Electrons at fillings 1/9, 1/3 and 4/9 of the n = 3 Landau level, with softened Coulomb repulsion

Spin-polarized electrons on the infinite plane are confined to the n = 3 Landau level, with ν particles per flux quantum. Lengths are in magnetic lengths ℓ, and energies in e²/ℓ. The Coulomb law is softened over a length 0.8. The pair potential is v(r) = 1/√(r² + 0.64), with transform v̂(k) = 2π exp(−0.8k)/k. The level's form factor is F = 1 − (3/2)x + (3/8)x² − (1/48)x³, with x = k². We bound ε, the least interaction energy per particle less the uniform mean field, in this projected model.

Bounds are rounded outwards: lower ones and their terms down, and upper ones (the trial states' energies) up. Gaps and percentages come from the printed numbers.

The guiding centres Rⱼ have a structure factor s = ⟨|Σⱼ exp(ik·Rⱼ)|²⟩/N ≥ 0, averaged over angles and without the mean density's peak. Write x = k² and [f] = ∫s f exp(−x/2) dx. A particle has on average aₘ = 2ν − 2(−1)ᵐ + [Lₘ] ≥ 0 partners of relative angular momentum m, with Laguerre's Lₘ(x). The statistics make aₘ = 0 for even m. With U = (1 − (3/2)x + (3/8)x² − (1/48)x³)² v̂/(4π), ε = ε₀ + [U]/2, where ε₀ = −½∫U exp(−x/2) dx = −0.19807, rounded down. Since s ≥ 0, any W ≤ U has [W] ≤ [U]. A certificate is a W whose moment the constraints bound from below. Interval arithmetic proves each inequality for all x > 0.

Those are the pair constraints. For three-fermion operators O, ⟨O†O + OO†⟩ ≥ 0 gives matrix conditions on the same unknowns. T2 is for a pair with odd m and a hole with angular momentum j about it, up to some m + j. Its diagonal is aₘ/4 + [ψ] ≥ 1, where ψ = 2(i!/(i + l)!) xˡ Lᵢ⁽ˡ⁾(x)² exp(−x/2), i = min(m, j) and l = |m − j|. T1 is for three particles, up to some total angular momentum, and starts with 3a₁ + a₃ ≥ 16 − 16/(3ν).

ν = 1/9.
W = 0.0126L₀ + 0.0014L₂ + 0.0032L₃ + 0.0053L₄ + 0.0067L₅ + 0.0059L₆ + 0.0032L₇ = 0.0383 − 0.1249x + 0.2655x²/2 − 0.3214x³/6 + 0.2393x⁴/24 − 0.1093x⁵/120 + 0.0283x⁶/720 − 0.0032x⁷/5040 ≤ U

x | 0.5 | 0.8 | 2 | 3.8 | 7 | 9.4 | 15
U | 0.04674 | 0.00024 | 0.05069 | 0.00989 | 0.06806 | 0.1047 | 0.3222
W | 0.00294 | −0.00029 | 0.02379 | 0.00972 | 0.02835 | 0.1016 | −0.4119

So [W] = 0.0242 − 0.0766ν + 0.0032a₃ + 0.0067a₅ + 0.0032a₇, and ε ≥ −0.19807 + 0.00784 = −0.19023.

ν = 1/3.
W = 0.003L₀ + 0.0023L₂ + 0.0006L₄ + 0.0012L₅ + 0.0022L₆ + 0.001L₇ = 0.0103 − 0.0332x + 0.0719x²/2 − 0.0934x³/6 + 0.0746x⁴/24 − 0.0354x⁵/120 + 0.0092x⁶/720 − 0.001x⁷/5040 ≤ U

x | 0.5 | 0.8 | 2 | 4.8 | 7 | 10.8 | 15
U | 0.04674 | 0.00024 | 0.05069 | 0.00073 | 0.06806 | 0.05786 | 0.3222
W | 0.00093 | −0.00004 | 0.00425 | 0.00067 | 0.04502 | 0.05507 | 0.05351

So [W] = 0.0118 − 0.0206ν + 0.0012a₅ + 0.001a₇, and ε ≥ −0.19807 + 0.00246 = −0.19561.

ν = 4/9.
W = 0.00244L₀ + 0.00175L₂ + 0.00073L₄ + 0.00084L₅ + 0.00175L₆ + 0.0007L₇ = 0.00821 − 0.02602x + 0.05548x²/2 − 0.07082x³/6 + 0.05568x⁴/24 − 0.02604x⁵/120 + 0.00665x⁶/720 − 0.0007x⁷/5040 ≤ U

x | 0.5 | 0.8 | 2 | 4.7 | 7 | 11.7 | 15
U | 0.04674 | 0.00024 | 0.05069 | 0.00020 | 0.06806 | 0.01901 | 0.3222
W | 0.00080 | −0.00001 | 0.00345 | 0.00016 | 0.03223 | 0.01854 | 0.1634

So [W] = 0.01026 − 0.01642ν + 0.00084a₅ + 0.0007a₇, and ε ≥ −0.19807 + 0.00148 = −0.19659.

Upper bounds come from Hartree–Fock states. Uniform occupation gives νε₀, and each density wave adds its direct energy less its exchange.

State | ν = 1/9 | ν = 1/3 | ν = 4/9
uniform occupation | −0.0220 | −0.0660 | −0.0880
stripes | −0.1458 (period 7.7) | −0.1759 (period 7.1) | −0.1815 (period 7.1)
triangular Wigner crystal | −0.1718 | −0.1679 | −0.1754
triangular crystal of 2-particle bubbles | −0.1402 | −0.1748 | −0.1730
triangular crystal of 3-particle bubbles | −0.0851 | −0.1817 | −0.1802
triangular crystal of 4-particle bubbles | – | −0.1764 | −0.1829
triangular crystal of 5-particle bubbles | – | −0.1623 | −0.1802

Optimized lower bounds follow, first from the pair constraints up to a given m, and last with one group of them left out.

Constraints | ν = 1/9 | ν = 1/3 | ν = 4/9 | Time
s ≥ 0 alone | −0.1981 | −0.1981 | −0.1981 | –
m ≤ 1 | −0.1981 | −0.1981 | −0.1981 | 0.05 s
m ≤ 3 | −0.1981 | −0.1981 | −0.1981 | 0.05 s
m ≤ 5 | −0.1981 | −0.1981 | −0.1981 | 0.06 s
m ≤ 7 | −0.1899 | −0.1956 | −0.1966 | 0.2 s
m ≤ 11 | −0.1809 | −0.1950 | −0.1965 | 0.1 s
m ≤ 15 | −0.1798 | −0.1949 | −0.1965 | 0.2 s
m ≤ 19 | −0.1798 | −0.1949 | −0.1965 | 0.2 s
pairs and T1 to 15 | −0.1798 | −0.1949 | −0.1939 | 0.4 s
pairs and T2 to 4 | −0.1798 | −0.1948 | −0.1965 | 0.2 s
pairs and T2 to 10 | −0.1798 | −0.1919 | −0.1930 | 0.6 s
pairs and T1 to 15 and T2 to 16 | −0.1798 | −0.1912 | −0.1924 | 1.5 s
m ≤ 19 without the statistics' zeros | −0.1798 | −0.1950 | −0.1965 | –
m ≤ 19 without aₘ ≥ 0 | −0.1961 | −0.1966 | −0.1968 | –

With gaps relative to the best trial state's gain over uniform occupation:
At ν = 1/9, −0.1798 ≤ ε ≤ −0.1718 (5.3%); T1 and T2 add nothing visible to the pair constraints.
At ν = 1/3, −0.1912 ≤ ε ≤ −0.1817 (8.2%); T1 and T2 close 28% of the gap that pairs leave.
At ν = 4/9, −0.1924 ≤ ε ≤ −0.1829 (10%); T1 and T2 close 30% of the gap that pairs leave.

The first amplitudes at the relaxations' optima are uncertified, and 0 means under 0.0005.

m | 1 | 3 | 5 | 7
pseudopotential Vₘ | 0.301 | 0.264 | 0.237 | 0.207
ν = 1/9: aₘ with pair constraints | 0 | 0 | 0 | 0
with T1 and T2 | 0 | 0 | 0 | 0
in the best trial state | 0 | 0.0007 | 0.01 | 0.06
ν = 1/3: aₘ with pair constraints | 1.97 | 0.11 | 0 | 0
with T1 and T2 | 1.59 | 0.50 | 0.24 | 0.32
in the best trial state | 1.51 | 0.60 | 0.45 | 0.94
ν = 4/9: aₘ with pair constraints | 1.88 | 1.77 | 0 | 0
with T1 and T2 | 1.98 | 1.10 | 0.86 | 0.95
in the best trial state | 1.85 | 1.22 | 1.22 | 1.36